One electron in SiH₄¹⁷⁺, with neighbouring nuclei 0.5 bohr apart

Nuclei of charges 14, 1, 1, 1 and 1 are fixed with the last four 0.5 bohr from the first, along ±x and ±y. In atomic units and in the continuum, an electron has h = −∇²/2 − Σ Zₖ/rₖ. Bound its lowest level E.

Final and intermediate bounds are rounded outwards (lower ones down, upper ones up), with their coefficients rounded in the safe direction and distances between nuclei down. Gaps come from the printed bounds.

1. The united atom. With kinetic shares 7/9, 1/18, 1/18, 1/18, 1/18, h is an average of atoms of charge 18, so E ≥ −18²/2 = −162.

2. A ball around each nucleus. For any vector field F, −∇² ≥ div F − F². Take F outward, of size Z(1 − x²) with x = r/a, in disjoint balls of radius a, and zero outside. In a ball that leaves the potential −W, with W ≤ Z²(1 − x²)²/2 + 2Zx/a + Σ Zₖ/(dₖ − ax), summed over the other nuclei at distances dₖ. That sum is convex, so it lies below its chord. The resulting quartic is convex for x ≥ 0.6, and below that x² − x⁴/2 ≥ 0.82x². Outside the balls the attraction is harmonic, so it peaks on a surface, where it's below W. Hence E ≥ −max W.
Nucleus 1, a = 0.35: the chord runs from 4/0.5 = 8 to 4/0.15 ≤ 26.67, so
W ≤ 106 + 98.67x − 196x² + 98x⁴ ≤ max(106 + 98.67²/(4·160.72), 106.67) ≤ 121.2.
Nuclei 2, 3, 4 and 5, a = 0.15: the chord runs from 14/0.5 + 2/0.7071 + 1 ≤ 31.83 to 14/0.35 + 2/0.5571 + 1/0.85 ≤ 44.77, so
W ≤ 32.33 + 26.28x − x² + x⁴/2 ≤ max(32.33 + 0.6·26.28 − 0.36·0.82, 58.11) ≤ 58.2.
So E ≥ −121.2.

3. A trial state. Put e^(−s) at nucleus 1, with s = 14r. Its kinetic energy is (1/2)·14², and its potential is 14·v(s), with v = 1/s − (1/s + 1)e^(−2s).
Charge 14 at the centre: v = 1.
Charge 4 at distance 0.5: s = 7 and v ≥ 0.14285.
So E ≤ (1/2)·14² − 14·(14 + 4·0.14285) ≤ −105.9.

Result: −121.2 ≤ E ≤ −105.9. Relative to the trial state's total binding, 105.9, the gaps are 53.0% (united atom) and 14.4% (balls). The nuclei repel by 56/0.5 + 4/(0.5√2) + 2 ≥ 119.6, so the total is at least −1.6, above the −98 of separated nuclei.

Second case. Nuclei of charges 14, 1, 1, 1 and 1 are fixed with the last four 1.65 bohr from the first, along ±x and ±y.

1. The united atom. As in the last case.

2. A ball around each nucleus.
Nucleus 1, a = 1.0725: the chord runs from 4/1.65 ≤ 2.425 to 4/0.5775 ≤ 6.927, so
W ≤ 100.425 + 30.61x − 196x² + 98x⁴ ≤ max(100.425 + 30.61²/(4·160.72), 33.035) ≤ 101.9.
Nuclei 2, 3, 4 and 5, a = 0.5775: the chord runs from 14/1.65 + 2/2.333 + 1/3.3 ≤ 9.646 to 14/1.0725 + 2/1.7555 + 1/2.7225 ≤ 14.57, so
W ≤ 10.146 + 8.388x − x² + x⁴/2 ≤ max(10.146 + 0.6·8.388 − 0.36·0.82, 18.034) ≤ 18.1.
So E ≥ −101.9.

3. A trial state. Put e^(−s) at nucleus 1, with s = 14r. Its kinetic energy is (1/2)·14², and its potential is 14·v(s), with v = 1/s − (1/s + 1)e^(−2s).
Charge 14 at the centre: v = 1.
Charge 4 at distance 1.65: s = 23.1 and v ≥ 0.043290.
So E ≤ (1/2)·14² − 14·(14 + 4·0.043290) ≤ −100.4.

Result: −101.9 ≤ E ≤ −100.4. Relative to the trial state's total binding, 100.4, the gaps are 61.4% (united atom) and 1.5% (balls). The nuclei repel by 56/1.65 + 4/(1.65√2) + 2/3.3 ≥ 36.2, so the total is at least −65.7, above the −98 of separated nuclei.

Third case. Nuclei of charges 14, 1, 1, 1 and 1 are fixed with the last four 2 bohr from the first, along ±x and ±y.

1. The united atom. As in the last case.

2. A ball around each nucleus.
Nucleus 1, a = 1.4: the chord runs from 4/2 = 2 to 4/0.6 ≤ 6.667, so
W ≤ 100 + 24.67x − 196x² + 98x⁴ ≤ max(100 + 24.67²/(4·160.72), 26.67) ≤ 100.95.
Nuclei 2, 3, 4 and 5, a = 0.6: the chord runs from 14/2 + 2/2.828 + 1/4 ≤ 7.958 to 14/1.4 + 2/2.228 + 1/3.4 ≤ 11.20, so
W ≤ 8.458 + 6.576x − x² + x⁴/2 ≤ max(8.458 + 0.6·6.576 − 0.36·0.82, 14.534) ≤ 14.54.
So E ≥ −100.95.

3. A trial state. Put e^(−s) at nucleus 1, with s = 14r. Its kinetic energy is (1/2)·14², and its potential is 14·v(s), with v = 1/s − (1/s + 1)e^(−2s).
Charge 14 at the centre: v = 1.
Charge 4 at distance 2: s = 28 and v ≥ 0.035714.
So E ≤ (1/2)·14² − 14·(14 + 4·0.035714) ≤ −99.99.

Result: −100.95 ≤ E ≤ −99.99. Relative to the trial state's total binding, 99.99, the gaps are 62.0% (united atom) and 0.96% (balls). The nuclei repel by 56/2 + 4/(2√2) + 2/4 ≥ 29.91, so the total is at least −71.04, above the −98 of separated nuclei.